Do 6dσ and 6hπ cross in AlN¹⁹⁺?

An electron in ℝ³ has H = −½Δ − 13/r_A − 7/r_B in atomic units, with A and B fixed R apart. In ξ = (r_A+r_B)/R and η = (r_B−r_A)/R, the level 6dσ has axial angular momentum m = 0, 3 nodes in ξ and 2 nodes in η, and 6hπ has m = 1, no node in ξ and 4 nodes in η (the names are those of the united atom). Are their energies E(R) ever equal?

Bounds are rounded outwards (lower ones down, upper ones up). The column "apart by at least" and the percentage come from the printed bounds.

6dσ starts from charge 20's 6d as −50/9 − (260/81)R². 4sσ, 5pσ and 6dσ never cross, so at large R they end at −169/32 (n = 4 on A), −169/50 (n = 5 on A) and −169/72 (n = 6 on A), 6dσ with parabolic numbers n₁ = 3, n₂ = 2. There it is about −169/72 − 7/R + 63/(13R²).
6hπ starts from charge 20's 6h as −50/9 − 0.2357R². 2pπ, 3dπ, 4fπ, 5gπ and 6hπ never cross, so at large R they end at −169/8 (n = 2 on A), −169/18 (n = 3 on A), −49/8 (n = 2 on B), −169/32 (n = 4 on A) and −169/50 (n = 5 on A), 6hπ with parabolic numbers n₁ = 0, n₂ = 3. There it is about −169/50 − 7/R − 315/(26R²).
These series put 6dσ lower at small R and 6hπ lower at large R.

With E = −2p²/R², 2r_Ar_B(H−E) is the sum of X = −∂(ξ²−1)∂ + m²/(ξ²−1) + p²(ξ²−1) − 20Rξ on ξ > 1 and Y = −∂(1−η²)∂ + m²/(1−η²) + p²(1−η²) − 6Rη on |η| < 1. 6dσ pairs X's fourth eigenvalue α with Y's third β, and 6hπ the lowest with the fifth. As α + β grows with p and vanishes at the level, a level is above a trial energy exactly when its α + β > 0 there. On Laguerre and Legendre series, X and Y are diagonal plus a sum of squares. Dropping the squares beyond a cut gives exact floors under α and β, and zeroing the coefficients beyond it gives ceilings.
At R = 0.8 and p = 1.37, 6dσ has α ≤ −8.1 and β ≤ 7.5, so α + β ≤ −0.6; 6hπ has α ≥ −30.3 and β ≥ 31.0, so α + β ≥ 0.7. So 6dσ < −2(1.37/0.8)² < 6hπ.
At R = 1.3 and p = 2.2, 6dσ has α ≥ −8.6 and β ≥ 9.6, so α + β ≥ 1; 6hπ has α ≤ −34 and β ≤ 33, so α + β ≤ −1. So 6hπ < −2(2.2/1.3)² < 6dσ.
Hence they cross between 0.8 and 1.3. At 1.3, cuts at N Laguerre and L Legendre terms give:
N | L | 6hπ | 6dσ | apart by at least | time
5 | 6 | [−6.48, −5.96] | [−5.55, −5.49] | 0.41 | 10 ms
5 | 8 | [−6.013, −6.009] | [−5.534, −5.492] | 0.475 | 10 ms

Bisecting [0.8, 1.3], with cuts that enclose each level to 1/30 of their difference before rounding:
R | 6dσ | 6hπ | lower | N, L (each the larger of the two levels')
1 | [−5.855, −5.854] | [−5.813, −5.811] | 6dσ | 6, 8
1.2 | [−5.65, −5.63] | [−5.95, −5.93] | 6hπ | 6, 8
1.1 | [−5.75, −5.74] | [−5.88, −5.87] | 6hπ | 6, 8
1.05 | [−5.802, −5.801] | [−5.841, −5.840] | 6hπ | 6, 8
1.02 | [−5.834, −5.833] | [−5.823, −5.822] | 6dσ | 6, 9
1.04 | [−5.813, −5.811] | [−5.835, −5.834] | 6hπ | 6, 9
1.03 | [−5.8227, −5.8226] | [−5.8286, −5.8284] | 6hπ | 6, 9
1.025 | [−5.8281, −5.8279] | [−5.8257, −5.8256] | 6dσ | 6, 9
1.028 | [−5.8249, −5.8247] | [−5.8274, −5.8273] | 6hπ | 6, 9
A crossing lies in [1.025, 1.028], a range of 0.29%. The product RE falls as R grows, by the virial theorem, so the energy there is between 1.028×(−5.8249)/1.025 ≥ −5.842 and 1.025×(−5.828)/1.028 ≤ −5.810, using long cuts for 6dσ's floor at 1.028 and its ceiling at 1.025.

There, uncertified, 6dσ has kinetic energy 4.73, ⟨ξ⟩ = 2.59 and ⟨η⟩ = −0.32 in its eigenfunctions of X and Y, and 6hπ has 6.41, 3.06 and −0.05, so the slopes differ by 1.68/1.03 ≈ 1.6.

Since RE falls, on a stretch [x, y] the difference 6dσ − 6hπ is at least (y × 6dσ's floor at y − x × 6hπ's ceiling at x)/y:
on [1.88, 2.5], (1.88×6.5 − 2.5×4.5)/2.5 ≥ 0.388;
on [1.6, 1.88], (1.6×6.2 − 1.88×5)/1.88 ≥ 0.276;
on [1.43, 1.6], (1.43×6.1 − 1.6×5.3)/1.6 ≥ 0.151;
on [1.32, 1.43], (1.32×6.02 − 1.43×5.4)/1.43 ≥ 0.156;
on [1.3, 1.32], (1.3×6 − 1.32×5.52)/1.32 ≥ 0.389.
That excludes a crossing from 1.3 to 2.5.